Casimir inequalities for a spin-(3/2, ½, 1) Heisenberg strip with three sites and two octagons per cell

Each cell n ∈ ℤ has spins aₙ, bₙ and cₙ of lengths 3/2, ½ and 1 (ħ = 1), and

H = Σₙ [aₙ·bₙ + bₙ·cₙ₊₁ + aₙ·cₙ + cₙ·aₙ₊₂].

Bound the ground-state energy per cell, e, in exact rationals by adding angular momenta.

Bounds and percentage ranges are rounded outwards (lower ends down, upper ends up), but a fraction's decimal after ≈ is rounded to the nearest. The gap and percentages come from the printed bounds.

Averaged over n, let x = ⟨aₙ·bₙ⟩, y = ⟨bₙ·cₙ₊₁⟩, z = ⟨aₙ·cₙ⟩ and u = ⟨cₙ·aₙ₊₂⟩, so that e = x + y + z + u. A block here is two groups of spins, with one coupling inside each and one between them. The pairs in a group of total length A add up to [A(A + 1) − Σs(s + 1)]/2, and groups of lengths A ≥ B have a scalar product in [−B(A + 1), AB]. A block's lowest level is a linear inequality on the means, and a linear program combines these.

Single bonds give x ≥ −5/4, y ≥ −1, z ≥ −5/2 and u ≥ −5/2, so e ≥ −5/4 − 1 − 5/2 − 5/2 = −29/4 = −7.25.

Blocks of three spins:
- b₁·(a₁ + c₂) ≥ −½×(5/2 + 1), so x + y ≥ −7/4 (the last optimum had −9/4).
- c₁·(a₁ + a₃) ≥ −1×(3 + 1), so z + u ≥ −4 (was −5).
Then e = (x + y) + (z + u) ≥ −7/4 − 4 = −23/4 = −5.75. An optimal point is x = −5/4, y = −1/2, z = −5/2, u = −3/2. Such blocks of four, five or six gain nothing in x, y, z and u alone.

All two-group blocks of up to six among nine consecutive spins (ordered a₁, b₁, c₁, a₂, …), with 24 unknowns, stay at −23/4.

From above, take products of blocks in which two groups at full length are coupled to their least total spin. The projection theorem gives the moments, and a bond between blocks has their product. Periods of 1, 2 and 3 cells were searched.
- Single spins, repeated every two cells: point a₁, b₂, c₂ up and b₁, c₁, a₂ down. Then x = −3/4, y = −1/2, z = −3/2 and u = −3/2, so e ≤ −17/4 = −4.25.
- Pairs: nothing lower was found.
- Up to five spins, repeated every two cells: couple a₁ + c₂ (spin 5/2) with b₁ to total spin 2, pointing up, so that ⟨a₁·b₁⟩ = −21/20, ⟨b₁·c₂⟩ = −7/10, ⟨aᶻ₁⟩ = 7/5, ⟨cᶻ₂⟩ = 14/15 and ⟨bᶻ₁⟩ = −1/3; likewise a₂ + c₃ with b₂, pointing down. Then x = −21/20, y = −7/10, z = −98/75 and u = −98/75, so e ≤ −1309/300 ≈ −4.3633.

Numerically, locally translation-invariant density matrices on 8 spins certify e ≥ −5.643 (1 s for the best cluster tried), and a matrix-product state of bond dimension 32 certifies e ≤ −5.255 (2 s). The gap between the rational bounds −23/4 and −1309/300 is 1.39, about 26% of |e| ≈ 5.255. By the numerical bounds, the rational lower bound's own error is 7 to 36% of that gap.

The matrix-product state has x = −1.034, y = −0.542, z = −1.846 and u = −1.832 (uncertified). Its excess over −23/4, which includes its own error, is the sum of each inequality's slack times its multiplier:

inequality | slack | multiplier | product
x + y ≥ −7/4 | 0.174 | 1 | 0.174
z + u ≥ −4 | 0.322 | 1 | 0.322

These products, from the rounded means, add up to 0.496.

With coupling J on the u bonds, e = x + y + z + Ju. The inequalities above give:

J | optimal x, y, z, u | e ≥
0 to 1 | −5/4, −1/2, −5/2, −3/2 | −17/4 − (3/2)J
1 to 4 | −5/4, −1/2, −3/2, −5/2 | −13/4 − (5/2)J